Electrons at fillings 1/4, 4/11 and 2/3 of the n = 1 Landau level, with softened Coulomb repulsion

Spin-polarized electrons on the infinite plane are confined to the n = 1 Landau level, with ν particles per flux quantum. Lengths are in magnetic lengths ℓ, and energies in e²/ℓ. The Coulomb law is softened over a length 0.4. The pair potential is v(r) = 1/√(r² + 0.16), with transform v̂(k) = 2π exp(−0.4k)/k. The level's form factor is F = 1 − (1/2)x, with x = k². We bound ε, the least interaction energy per particle less the uniform mean field, in this projected model.

Bounds are rounded outwards: lower ones and their terms down, and upper ones (the trial states' energies) up. Gaps and percentages come from the printed numbers.

The guiding centres Rⱼ have a structure factor s = ⟨|Σⱼ exp(ik·Rⱼ)|²⟩/N ≥ 0, averaged over angles and without the mean density's peak. Write x = k² and [f] = ∫s f exp(−x/2) dx. A particle has on average aₘ = 2ν − 2(−1)ᵐ + [Lₘ] ≥ 0 partners of relative angular momentum m, with Laguerre's Lₘ(x). The statistics make aₘ = 0 for even m. Pairs of holes can't be negative in number either, so aₘ ≥ 8 − 4/ν for odd m. With U = (1 − (1/2)x)² v̂/(4π), ε = ε₀ + [U]/2, where ε₀ = −½∫U exp(−x/2) dx = −0.333296, rounded down. Since s ≥ 0, any W ≤ U has [W] ≤ [U]. A certificate is a W whose moment the constraints bound from below. Interval arithmetic proves each inequality for all x > 0.

Those are the pair constraints. For three-fermion operators O, ⟨O†O + OO†⟩ ≥ 0 gives matrix conditions on the same unknowns. T2 is for a pair with odd m and a hole with angular momentum j about it, up to some m + j. Its diagonal is aₘ/4 + [ψ] ≥ 1, where ψ = 2(i!/(i + l)!) xˡ Lᵢ⁽ˡ⁾(x)² exp(−x/2), i = min(m, j) and l = |m − j|. T1 is for three particles, up to some total angular momentum, and starts with 3a₁ + a₃ ≥ 16 − 16/(3ν).

ν = 1/4. Use T2 for m = 1 and j = 2, with ψ = x(2 − x)² exp(−x/2).
W = 0.033L₀ + 0.006L₁ + 0.026L₂ + 0.004L₃ + 0.024ψ = 0.069 − 0.07x + 0.038x²/2 − 0.004x³/6 + 0.024ψ ≤ U

x | 0.5 | 1 | 1.9 | 4 | 7.3 | 11.3 | 15
U | 0.2998 | 0.0838 | 0.0005 | 0.1123 | 0.4410 | 0.8383 | 1.159
W | 0.0597 | 0.0319 | 0.0002 | 0.1023 | 0.4391 | 0.8247 | 1.078

So [W] = 0.122 − 0.138ν + 0.004a₃ + 0.024(a₁/4 + [ψ] − 1), and ε ≥ −0.33330 + 0.04375 = −0.28955.

ν = 4/11. Use T2 for m = 1 and j = 2, with ψ = x(2 − x)² exp(−x/2). The optimum with pair constraints alone violates it, with a₁/4 + [ψ] = 0.739.
W = 0.0328L₀ + 0.006475L₁ + 0.0254L₂ + 0.0036L₃ + 0.0259ψ = 0.068275 − 0.068075x + 0.0362x²/2 − 0.0036x³/6 + 0.0259ψ ≤ U

x | 0.5 | 1 | 1.9 | 4 | 6.8 | 12.6
U | 0.2998 | 0.0838 | 0.0005 | 0.1123 | 0.3892 | 0.9565
W | 0.0614 | 0.0334 | 0.0003 | 0.1033 | 0.3891 | 0.9512

So [W] = 0.12215 − 0.13655ν + 0.0036a₃ + 0.0259(a₁/4 + [ψ] − 1), and ε ≥ −0.33330 + 0.03624 = −0.29706.

ν = 2/3. Use T2 for m = 1 and j = 2, with ψ = x(2 − x)² exp(−x/2). The optimum with pair constraints alone violates it, with a₁/4 + [ψ] = 0.886.
W = 0.0329L₀ + 0.006375L₁ + 0.0255L₂ + 0.0037L₃ + 0.0255ψ = 0.068475 − 0.068475x + 0.0366x²/2 − 0.0037x³/6 + 0.0255ψ ≤ U

x | 0.5 | 1 | 1.9 | 4 | 6.9 | 12.3
U | 0.2998 | 0.0838 | 0.0005 | 0.1123 | 0.3995 | 0.9298
W | 0.0611 | 0.0331 | 0.0004 | 0.1031 | 0.3988 | 0.9183

So [W] = 0.03825 + 0.0037(a₃ − 2) + 0.0255(a₁/4 + [ψ] − 1), and ε ≥ −0.33330 + 0.01912 = −0.31418.

Upper bounds come from Hartree–Fock states. Uniform occupation gives νε₀, and each density wave adds its direct energy less its exchange.

State | ν = 1/4 | ν = 4/11 | ν = 2/3
uniform occupation | −0.0833 | −0.1211 | −0.2221
stripes | −0.2344 (period 5.3) | −0.2567 (period 5.1) | −0.2924 (period 5.1)
triangular Wigner crystal | −0.2598 | −0.2650 | −0.2986 (of holes)
triangular crystal of 2-particle bubbles | −0.2336 | −0.2658 | −0.2967 (of holes)
triangular crystal of 3-particle bubbles | −0.1847 | −0.2441 | −0.2827 (of holes)

Optimized lower bounds follow, first from the pair constraints up to a given m, and last with one group of them left out.

Constraints | ν = 1/4 | ν = 4/11 | ν = 2/3 | Time
s ≥ 0 alone | −0.3333 | −0.3333 | −0.3333 | –
m ≤ 1 | −0.3333 | −0.3333 | −0.3333 | 0.03 s
m ≤ 3 | −0.2906 | −0.3003 | −0.3156 | 0.04 s
m ≤ 5 | −0.2860 | −0.2998 | −0.3153 | 0.05 s
m ≤ 7 | −0.2860 | −0.2993 | −0.3150 | 0.05 s
m ≤ 11 | −0.2855 | −0.2992 | −0.3149 | 0.08 s
m ≤ 15 | −0.2851 | −0.2991 | −0.3148 | 0.1 s
m ≤ 19 | −0.2850 | −0.2991 | −0.3148 | 0.1 s
pairs and T1 to 15 | −0.2850 | −0.2987 | −0.3148 | 0.2 s
pairs and T2 to 4 | −0.2850 | −0.2969 | −0.3140 | 0.2 s
pairs and T2 to 10 | −0.2834 | −0.2913 | −0.3113 | 0.5 s
pairs and T1 to 15 and T2 to 16 | −0.2795 | −0.2884 | −0.3098 | 1.3 s
m ≤ 19 without the statistics' zeros | −0.2855 | −0.2993 | −0.3150 | –
m ≤ 19 without aₘ ≥ 0 | −0.2991 | −0.3043 | −0.3148 | –
m ≤ 19 without hole pairs | – | – | −0.3181 | –

With gaps relative to the best trial state's gain over uniform occupation:
At ν = 1/4, −0.2795 ≤ ε ≤ −0.2598 (11%); T1 and T2 close 22% of the gap that pairs leave.
At ν = 4/11, −0.2884 ≤ ε ≤ −0.2658 (16%); T1 and T2 close 32% of the gap that pairs leave.
At ν = 2/3, −0.3098 ≤ ε ≤ −0.2986 (15%); T1 and T2 close 31% of the gap that pairs leave.

The first amplitudes at the relaxations' optima are uncertified, and 0 means under 0.0005.

m | 1 | 3 | 5 | 7
pseudopotential Vₘ | 0.401 | 0.305 | 0.230 | 0.193
ν = 1/4: aₘ with pair constraints | 0 | 0 | 0.60 | 5.27
with T1 and T2 | 0 | 0 | 2.32 | 1.00
in the best trial state | 0.06 | 0.54 | 1.42 | 1.78
ν = 4/11: aₘ with pair constraints | 0.36 | 0 | 5.03 | 1.67
with T1 and T2 | 0.79 | 0.13 | 2.89 | 1.64
in the best trial state | 1.07 | 0.58 | 1.37 | 1.85
ν = 2/3: aₘ with pair constraints | 2.07 | 2.00 | 4.50 | 2.69
with T1 and T2 | 2.31 | 2.00 | 3.42 | 2.76
in the best trial state | 2.14 | 2.70 | 3.04 | 2.76